Casimir inequalities for a spin-1 Heisenberg strip with two sites and two triangles per cell

Each cell n ∈ ℤ has spins aₙ and bₙ of length 1 (ħ = 1), and

H = Σₙ [aₙ·bₙ + bₙ·aₙ₊₁ + aₙ·aₙ₊₁ + aₙ·aₙ₊₂].

Bound the ground-state energy per cell, e, in exact rationals by adding angular momenta.

Bounds and percentage ranges are rounded outwards (lower ends down, upper ends up), but a fraction's decimal after ≈ is rounded to the nearest. The gap and percentages come from the printed bounds.

Averaged over n, let x = ⟨aₙ·bₙ + bₙ·aₙ₊₁⟩/2, y = ⟨aₙ·aₙ₊₁⟩ and z = ⟨aₙ·aₙ₊₂⟩, so that e = 2x + y + z. A block here is two groups of spins, with one coupling inside each and one between them. The pairs in a group of total length A add up to [A(A + 1) − Σs(s + 1)]/2, and groups of lengths A ≥ B have a scalar product in [−B(A + 1), AB]. A block's lowest level, averaged over its images under the lattice's symmetries, is a linear inequality on the means, and a linear program combines these.

Single bonds give x ≥ −2, y ≥ −2 and z ≥ −2, so e ≥ −4 − 2 − 2 = −8.

Blocks of three spins:
- With a₁ + a₂ of length 0, 1 or 2, 2 b₁·(a₁ + a₂) + a₁·a₂ is at least 0 − 2 = −2, −4 − 1 = −5 or −6 + 1 = −5, so 4x + y ≥ −5 (the last optimum had −10).
- With a₁ + a₃ of length 0, 1 or 2, a₂·(a₁ + a₃) + 2 a₁·a₃ is at least 0 − 4 = −4, −2 − 2 = −4 or −3 + 2 = −1, so y + z ≥ −2 (was −4).
- a₃·(a₁ + a₅) ≥ −1×(2 + 1), so z ≥ −3/2 (was −2).
Then e = (1/2)(4x + y) + (1/2)(y + z) + (1/2)z ≥ −5/2 − 1 − 3/4 = −17/4 = −4.25. An optimal point is x = −9/8, y = −1/2, z = −3/2.

Blocks of four spins:
- With a₁ + a₂ of length 0, 1 or 2, 2 (a₁ + a₂)·(b₁ + a₃) + 3 a₁·a₂ is at least 0 − 6 = −6, −6 − 3 = −9 or −12 + 3 = −9, so 4x + 5y + 2z ≥ −9 (was −10).
- a₃·(a₁ + b₂ + a₅) ≥ −1×(3 + 1), so x + 2z ≥ −4 (was −33/8).
Then e = (9/34)(4x + y) + (5/34)(4x + 5y + 2z) + (6/17)(x + 2z) ≥ −45/34 − 45/34 − 24/17 = −69/17 ≈ −4.0588. An optimal point is x = −20/17, y = −5/17, z = −24/17.

Blocks of five spins:
- With a₂ + a₃ of length 0, 1 or 2, (a₂ + a₃)·(a₁ + b₂ + a₄) + 2 a₂·a₃ is at least 0 − 4 = −4, −4 − 2 = −6 or −8 + 2 = −6, so x + 2y + z ≥ −3 (was −54/17).
- a₃·(a₁ + b₂ + b₃ + a₅) ≥ −1×(4 + 1), so x + z ≥ −5/2 (was −44/17).
Then e = (1/4)(4x + y) + (3/8)(x + 2y + z) + (5/8)(x + z) ≥ −5/4 − 9/8 − 25/16 = −63/16 = −3.9375. An optimal point is x = −19/16, y = −1/4, z = −21/16. Such blocks of six gain nothing in x, y and z alone.

Bring in the uncoupled p = ⟨bₙ·bₙ₊₁⟩, q = ⟨aₙ·bₙ₊₁ + bₙ·aₙ₊₂⟩/2 and r = ⟨aₙ·bₙ₊₂ + bₙ·aₙ₊₃⟩/2, which must cancel in the end:
- With a₁ + a₂ + b₂ + b₃ of length 0, 1, 2, 3 or 4, 3 a₃·(a₁ + a₂ + b₂ + b₃) + a₁·a₂ + a₁·b₂ + a₁·b₃ + a₂·b₂ + a₂·b₃ + b₂·b₃ is at least −4, −9, −10, −10 or −9, so 7x + 4y + 3z + p + 2q + r ≥ −10.
- With a₁ + b₁ of length 0, 1 or 2, −b₂·(a₁ + b₁) + a₁·b₁ is at least 0 − 2 = −2, −1 − 1 = −2 or −2 + 1 = −1, so x − p − q ≥ −2.
- With a₁ + a₂ of length 0, 1 or 2, −2 b₃·(a₁ + a₂) + a₁·a₂ is at least 0 − 2 = −2, −2 − 1 = −3 or −4 + 1 = −3, so y − 2q − 2r ≥ −3.
Then e = (2/9)(7x + 4y + 3z + p + 2q + r) + (1/9)(x + z) + (1/9)(x + 2z) + (2/9)(x − p − q) + (1/9)(y − 2q − 2r) ≥ −20/9 − 5/18 − 4/9 − 4/9 − 1/3 = −67/18 ≈ −3.7222. An optimal point is x = −1, y = −2/9, z = −3/2, p = 1/3, q = 2/3, r = 13/18.

Bring in the uncoupled t = ⟨aₙ·aₙ₊₃⟩, which must cancel in the end:
- With a₁ + b₁ + b₂ + a₃ + a₄ of length 0, 1, 2, 3, 4 or 5, 3 a₂·(a₁ + b₁ + b₂ + a₃ + a₄) + a₁·b₁ + a₁·b₂ + a₁·a₃ + a₁·a₄ + b₁·b₂ + b₁·a₃ + b₁·a₄ + b₂·a₃ + b₂·a₄ + a₃·a₄ is at least −5, −10, −11, −11, −10 or −8, so 8x + 7y + 4z + p + 3q + r + t ≥ −11.
- With a₁ + b₁ + b₂ + a₃ of length 0, 1, 2, 3 or 4, −2 a₄·(a₁ + b₁ + b₂ + a₃) + a₁·b₁ + a₁·b₂ + a₁·a₃ + b₁·b₂ + b₁·a₃ + b₂·a₃ is at least −4, −5, −5, −4 or −2, so 2x − 2y + z + p − 2r − 2t ≥ −5.
- With a₂ + b₂ + a₄ of length 0, 1, 2 or 3, −2 a₁·(a₂ + b₂ + a₄) + a₂·b₂ + a₂·a₄ + b₂·a₄ is at least 0 − 3 = −3, −2 − 2 = −4, −4 + 0 = −4 or −6 + 3 = −3, so x − 2y + z − q − 2t ≥ −4.
- With a₁ + a₄ of length 0, 1 or 2, −2 b₂·(a₁ + a₄) + a₁·a₄ is at least 0 − 2 = −2, −2 − 1 = −3 or −4 + 1 = −3, so −4q + t ≥ −3.
Then e = (3/17)(8x + 7y + 4z + p + 3q + r + t) + (3/34)(2x − 2y + z + p − 2r − 2t) + (1/34)(x − 2y + z − q − 2t) + (1/17)(x + z) + (1/17)(x + 2z) + (9/34)(x − p − q) + (1/17)(−4q + t) ≥ −33/17 − 15/34 − 2/17 − 5/34 − 4/17 − 9/17 − 3/17 = −61/17 ≈ −3.5882. An optimal point is x = −1, y = −3/34, z = −3/2, p = 5/34, q = 29/34, r = 1/2, t = 7/17.

All two-group blocks of up to six among nine consecutive spins (ordered a₁, b₁, a₂, …), with 12 unknowns, give e ≥ −3.4923 from 12 inequalities, a separate certificate that is not printed. The uncoupled p, q, r and t were picked with hindsight, by trying subsets of the means in this program's certificate.

From above, take products of blocks in which two groups at full length are coupled to their least total spin. The projection theorem gives the moments, and a bond between blocks has their product. Periods of 1, 2, 3 and 4 cells were searched.
- Single spins, repeated every four cells: point a₁, b₂, a₄ up and b₁, a₂, a₃, b₃, b₄ down. Then x = (−6×1 + 2×1)/8 = −1/2, y = (−2×1 + 2×1)/4 = 0 and z = −1, so e ≤ −2.
- Pairs: nothing lower was found.
- Up to four spins, repeated every four cells: couple a₁ + b₂ (spin 2) with b₁ + a₃ (spin 2) to a singlet, so that, for example, ⟨a₁·b₁⟩ = −3/2; couple a₂ + b₃ + b₄ (spin 3) with a₄ to total spin 2, pointing up, so that, for example, ⟨a₂·a₄⟩ = −4/3, ⟨aᶻ₂⟩ = 8/9 and ⟨aᶻ₄⟩ = −2/3. Then x = (−2×3/2 + 4×0 − 2×4/3)/8 = −17/24, y = 0 and z = (−3/2 − 4/3 + 0 − 16/27)/4 = −185/216, so e ≤ −491/216 ≈ −2.2731.

Numerically, locally translation-invariant density matrices on 7 spins certify e ≥ −3.408 (0.8 s for the best cluster tried), and a matrix-product state of bond dimension 32 certifies e ≤ −3.029 (2 s). The gap between the rational bounds −3.4923 (from all two-group blocks) and −491/216 is 1.219, about 40% of |e| ≈ 3.029. By the numerical bounds, the rational lower bound's own error is 6 to 39% of that gap.

The matrix-product state has x = −0.9576, y = −0.0516, z = −1.0623, p = 0.0029, q = 0.6444, r = 0.5760 and t = 0.0538 (uncertified). Its excess over −61/17, which includes its own error, is the sum of each inequality's slack times its multiplier:

inequality | slack | multiplier | product
8x + 7y + 4z + p + 3q + r + t ≥ −11 | 1.2947 | 3/17 | 0.2285
2x − 2y + z + p − 2r − 2t ≥ −5 | 0.8690 | 3/34 | 0.0767
x − 2y + z − q − 2t ≥ −4 | 1.3313 | 1/34 | 0.0392
x + z ≥ −5/2 | 0.4801 | 1/17 | 0.0282
x + 2z ≥ −4 | 0.9178 | 1/17 | 0.0540
x − p − q ≥ −2 | 0.3951 | 9/34 | 0.1046
−4q + t ≥ −3 | 0.4762 | 1/17 | 0.0280

These products, from the rounded means, add up to 0.5592.

With coupling J on the z bonds, e = 2x + y + Jz. Keep to coupled pairs. Other blocks then matter too:
- With a₁ + a₂ of length 0, 1 or 2, b₁·(a₁ + a₂) + 2 a₁·a₂ is at least 0 − 4 = −4, −2 − 2 = −4 or −3 + 2 = −1, so x + y ≥ −2.

J | optimal x, y, z | e ≥
0 to 2/7 | −1, −1, 0 | −3
2/7 to 2 | −19/16, −1/4, −21/16 | −21/8 − (21/16)J
2 to 4 | −1, −1/4, −3/2 | −9/4 − (3/2)J